An angle-dependent inverse-square term in three dimensions

(a) In polar coordinates in three dimensions, let K = −∇² + r² + V(θ)/r² with V = 9 cos θ − (1/2) cos³θ (ħ²/2m = 1). Decide whether K is bounded below on states with L_z = 2, and if so enclose its lowest energy E₀ there.
(b) As in (a), with V = 9 cos θ − 2 cos³θ.
(c) As in (a), with V = 9 cos θ − 9 cos³θ.

Bounds are rounded outwards (lower ones down, upper ones up). Gaps and percentages come from the rounded numbers as printed.

(a) Let Λ be the lowest level with L_z = 2 of the angular operator H = L² + V. The radial problem has Λ/r², so by Hardy's inequality K is bounded below in this sector if Λ > −1/4, and not if Λ < −1/4. Writing ψ = f(θ) sin²θ e^(2iϕ) turns H into −Δ + V on f, where Δf = f″ + 5f′ cot θ, with weight sin⁵θ, and V gains the constant 6. With c = cos θ ∈ [−1, 1] and the constant 6 included, V = −c³/2 + 9c + 6.

For real W(θ), integrating ‖f′ + Wf‖² by parts gives H = A†A + U, with A = d/dθ + W and U = V + div W − W², where div W = W′ + 5W cot θ. As A†A ≥ 0, Λ ≥ inf U, and a number lies under U if the difference can be written with no negative term. With W = a sin θ, U = −c³/2 + a²c² + (6a + 9)c + 6 − a², and inf U is largest near a = −1.27. For W = −(4/3) sin θ,
  div W = −8c and W² = 16/9 − 16c²/9
  U = −c³/2 + 16c²/9 + c + 38/9
  U − 261/64 = −c³/2 + 16c²/9 + c + 83/576 = (c + 1/4)²(73/36 − c/2) + (5/288)(c + 1) ≥ 0
so Λ ≥ 261/64 > 4.078.

Take f = 1 − 3c/2 + c², so that f′ = (3/2 − 2c) sin θ. Averaging over the normalized measure, ⟨cⁿ⁺²⟩/⟨cⁿ⟩ = (n + 1)/(n + 7) and odd moments vanish, so ⟨c²⟩ = 1/7, ⟨c⁴⟩ = 1/21 and ⟨c⁶⟩ = 5/231. Then
  norm = ⟨c⁴ − 3c³ + 17c²/4 − 3c + 1⟩ = 1/21 + 17/28 + 1 = 139/84
  kinetic = ⟨−4c⁴ + 6c³ + 7c²/4 − 6c + 9/4⟩ = −4/21 + 1/4 + 9/4 = 97/42
  potential = ⟨−c⁷/2 + 3c⁶/2 + 55c⁵/8 − 39c⁴/2 + 79c³/4 − 3c²/2 − 9c + 6⟩ = 5/154 − 13/14 − 3/14 + 6 = 753/154
and Λ ≤ (97/42 + 753/154)/(139/84) = 6652/1529 < 4.351.

So K is bounded below in this sector. Its Friedrichs extension has E₀ = 2(1 + √(Λ + 1/4)), which increases with Λ: E₀ ≥ 2(1 + √(277/64)) = 2 + √277/4 > 6.160 and E₀ ≤ 2(1 + √(28137/6116)) < 6.290.

So 6.160 ≤ E₀ ≤ 6.290, a gap of 2.1% of E₀ itself. Numerically (uncertified) E₀ ≈ 6.2835. On the same scale the lower bound misses it by 2.0%, and the upper by 0.10%.

(b) With c = cos θ ∈ [−1, 1] and the constant 6 included, V = −2c³ + 9c + 6.

With W = (bc² + a) sin θ, U = b²c⁶ + (2ab − b²)c⁴ + (8b − 2)c³ + (a² − 2ab)c² + (6a − 2b + 9)c + 6 − a², and inf U is largest near a = −1.22 and b = 0.321. For W = (3c²/10 − 6/5) sin θ,
  div W = 12c³/5 − 39c/5 and W² = −9c⁶/100 + 81c⁴/100 − 54c²/25 + 36/25
  U = 9c⁶/100 − 81c⁴/100 + 2c³/5 + 54c²/25 + 6c/5 + 114/25
  U − 131/30 = (c + 1/3)²[(c + 1)[(1 − c)[(c + 1)(3/20 − 9c/100) + 27/50] + 13/15] + 13/180] + (c/90 + 1/81) ≥ 0
so Λ ≥ 131/30 > 4.3666.

Take f = 1 − 7c/5 + 4c²/5, so that f′ = (7/5 − 8c/5) sin θ. Averaging over the normalized measure, ⟨cⁿ⁺²⟩/⟨cⁿ⟩ = (n + 1)/(n + 7) and odd moments vanish, so ⟨c²⟩ = 1/7, ⟨c⁴⟩ = 1/21 and ⟨c⁶⟩ = 5/231. Then
  norm = ⟨16c⁴/25 − 56c³/25 + 89c²/25 − 14c/5 + 1⟩ = 16/525 + 89/175 + 1 = 808/525
  kinetic = ⟨−64c⁴/25 + 112c³/25 + 3c²/5 − 112c/25 + 49/25⟩ = −64/525 + 3/35 + 49/25 = 202/105
  potential = ⟨−32c⁷/25 + 112c⁶/25 − 34c⁵/25 − 268c⁴/25 + 83c³/5 − 96c²/25 − 39c/5 + 6⟩ = 16/165 − 268/525 − 96/175 + 6 = 9698/1925
and Λ ≤ (202/105 + 9698/1925)/(808/525) = 10051/2222 < 4.5235.

So K is bounded below in this sector. Its Friedrichs extension has E₀ = 2(1 + √(Λ + 1/4)), which increases with Λ: E₀ ≥ 2(1 + √(277/60)) = 2 + √4155/15 > 6.2972 and E₀ ≤ 2(1 + √(21213/4444)) < 6.3697.

So 6.2972 ≤ E₀ ≤ 6.3697, a gap of 1.1% of E₀ itself. Numerically (uncertified) E₀ ≈ 6.36787. On the same scale the lower bound misses it by 1.1%, and the upper by 0.029%.

(c) With c = cos θ ∈ [−1, 1] and the constant 6 included, V = −9c³ + 9c + 6.

With W = (kc² + bc + a) sin θ, U = k²c⁶ + 2bkc⁵ + (2ak + b² − k²)c⁴ + (2ab − 2bk + 8k − 9)c³ + (a² − 2ak − b² + 7b)c² + (−2ab + 6a − 2k + 9)c − a² − b + 6, and inf U is largest near a = −0.992, b = −0.152 and k = 0.992. For W = (c² − 2c/15 − 1) sin θ,
  div W = 8c³ − 14c²/15 − 8c + 2/15 and W² = −c⁶ + 4c⁵/15 + 671c⁴/225 − 8c³/15 − 671c²/225 + 4c/15 + 1
  U = c⁶ − 4c⁵/15 − 671c⁴/225 − 7c³/15 + 461c²/225 + 11c/15 + 77/15
  U − 253/50 = (c + 1/5)²[(1 − c)[(c + 1)[(c + 1)(5/3 − c) + 4/45] + 1/225] + 83/9000] + c²/8 + (577/225000 − 19c/22500) ≥ 0
so Λ ≥ 253/50 = 5.06.

Take f = 1 − c + c²/4, so that f′ = (1 − c/2) sin θ. Averaging over the normalized measure, ⟨cⁿ⁺²⟩/⟨cⁿ⟩ = (n + 1)/(n + 7) and odd moments vanish, so ⟨c²⟩ = 1/7, ⟨c⁴⟩ = 1/21 and ⟨c⁶⟩ = 5/231. Then
  norm = ⟨c⁴/16 − c³/2 + 3c²/2 − 2c + 1⟩ = 1/336 + 3/14 + 1 = 409/336
  kinetic = ⟨−c⁴/4 + c³ − 3c²/4 − c + 1⟩ = −1/84 − 3/28 + 1 = 37/42
  potential = ⟨−9c⁷/16 + 9c⁶/2 − 207c⁵/16 + 111c⁴/8 + 3c³/2 − 9c² − 3c + 6⟩ = 15/154 + 37/56 − 9/7 + 6 = 3371/616
and Λ ≤ (37/42 + 3371/616)/(409/336) = 23482/4499 < 5.220.

So K is bounded below in this sector. Its Friedrichs extension has E₀ = 2(1 + √(Λ + 1/4)), which increases with Λ: E₀ ≥ 2(1 + √(531/100)) = 2 + 3√59/5 > 6.608 and E₀ ≤ 2(1 + √(98427/17996)) < 6.678.

So 6.608 ≤ E₀ ≤ 6.678, a gap of 1.0% of E₀ itself. Numerically (uncertified) E₀ ≈ 6.6692. On the same scale the lower bound misses it by 0.92%, and the upper by 0.13%.